Casimir inequalities for a spin-½ Heisenberg strip with four sites, one triangle and one square per cell

Each cell n ∈ ℤ has spins aₙ, bₙ, cₙ and dₙ of length ½ (ħ = 1), and

H = Σₙ [aₙ·bₙ + bₙ·cₙ + aₙ·cₙ + cₙ·dₙ + dₙ·aₙ₊₁ + dₙ·dₙ₊₁].

Bound the ground-state energy per cell, e, in exact rationals by adding angular momenta.

Bounds and percentage ranges are rounded outwards (lower ends down, upper ends up). The gap and percentages come from the printed bounds.

Averaged over n, let x = ⟨aₙ·bₙ + bₙ·cₙ⟩/2, y = ⟨aₙ·cₙ⟩, z = ⟨cₙ·dₙ + dₙ·aₙ₊₁⟩/2 and u = ⟨dₙ·dₙ₊₁⟩, so that e = 2x + y + 2z + u. A block here is two groups of spins, with one coupling inside each and one between them. The pairs in a group of total length A add up to [A(A + 1) − Σs(s + 1)]/2, and groups of lengths A ≥ B have a scalar product in [−B(A + 1), AB]. A block's lowest level, averaged over its images under the lattice's symmetries, is a linear inequality on the means, and a linear program combines these.

Single bonds give x ≥ −3/4, y ≥ −3/4, z ≥ −3/4 and u ≥ −3/4, so e ≥ −3/2 − 3/4 − 3/2 − 3/4 = −9/2 = −4.5.

Blocks of three spins:
- (a₁ + b₁ + c₁)² ≥ 3/4 (spin ½ or more) puts its three pairs' sum at or above (3/4 − 3×3/4)/2, so 2x + y ≥ −3/4 (the last optimum had −9/4).
- d₁·(c₁ + a₂) ≥ −½×(1 + 1), so z ≥ −1/2 (was −3/4).
- d₁·(a₂ + d₂) ≥ −½×(1 + 1), so z + u ≥ −1 (was −3/2).
Then e = (2x + y) + z + (z + u) ≥ −3/4 − 1/2 − 1 = −9/4 = −2.25. An optimal point is x = −1/8, y = −1/2, z = −1/2, u = −1/2.

Blocks of four spins:
- d₁·(c₁ + a₂ + d₂) ≥ −½×(3/2 + 1), so 2z + u ≥ −5/4 (was −3/2).
Then e = (2x + y) + (2z + u) ≥ −3/4 − 5/4 = −2. An optimal point is x = −1/12, y = −7/12, z = −5/12, u = −5/12. Such blocks of five or six gain nothing in x, y, z and u alone.

All two-group blocks of up to six among nine consecutive spins (ordered a₁, b₁, c₁, d₁, a₂, …), with 20 unknowns, stay at −2.

From above, take products of blocks in which two groups at full length are coupled to their least total spin. The projection theorem gives the moments, and a bond between blocks has their product. Periods of 1 and 2 cells were searched.
- Single spins, repeated every two cells: point a₁, d₁, b₂, c₂ up and b₁, c₁, a₂, d₂ down. Then x = (−2×1/4 + 2×1/4)/4 = 0, y = −1/4, z = −1/4 and u = −1/4, so e ≤ −1.
- Pairs, repeated every cell: couple a₁ with b₁ to a singlet, so that ⟨a₁·b₁⟩ = −3/4; likewise c₁ with d₁. Then x = (−3/4 + 0)/2 = −3/8, y = 0, z = (−3/4 + 0)/2 = −3/8 and u = 0, so e ≤ −3/2 = −1.5.
- Up to five spins: nothing lower was found.

Numerically, locally translation-invariant density matrices on 11 spins certify e ≥ −1.759 (1 s for the best cluster tried), and a matrix-product state of bond dimension 32 certifies e ≤ −1.736 (1 s). The gap between the rational bounds −2 and −3/2 is 0.500, about 29% of |e| ≈ 1.736. By the numerical bounds, the rational lower bound's own error is 48 to 53% of that gap.

The matrix-product state has x = −0.279, y = −0.143, z = −0.414 and u = −0.207 (uncertified). Its excess over −2 is the sum of each inequality's slack times its multiplier:

inequality | slack | multiplier | product
2x + y ≥ −3/4 | 0.049 | 1 | 0.049
2z + u ≥ −5/4 | 0.215 | 1 | 0.215

These products, from the rounded means, add up to 0.264.

With coupling J on the u bonds, e = 2x + y + 2z + Ju. Other blocks then matter too:
- d₂·(d₁ + c₂ + a₃ + d₃) ≥ −½×(2 + 1), so z + u ≥ −3/4.
- d₂·(d₁ + d₃) ≥ −½×(1 + 1), so u ≥ −1/2.

J | optimal x, y, z, u | e ≥
0 to 2 | −1/8, −1/2, −1/2, −1/4 | −7/4 − (1/4)J
2 to 4 | 0, −3/4, −1/4, −1/2 | −5/4 − (1/2)J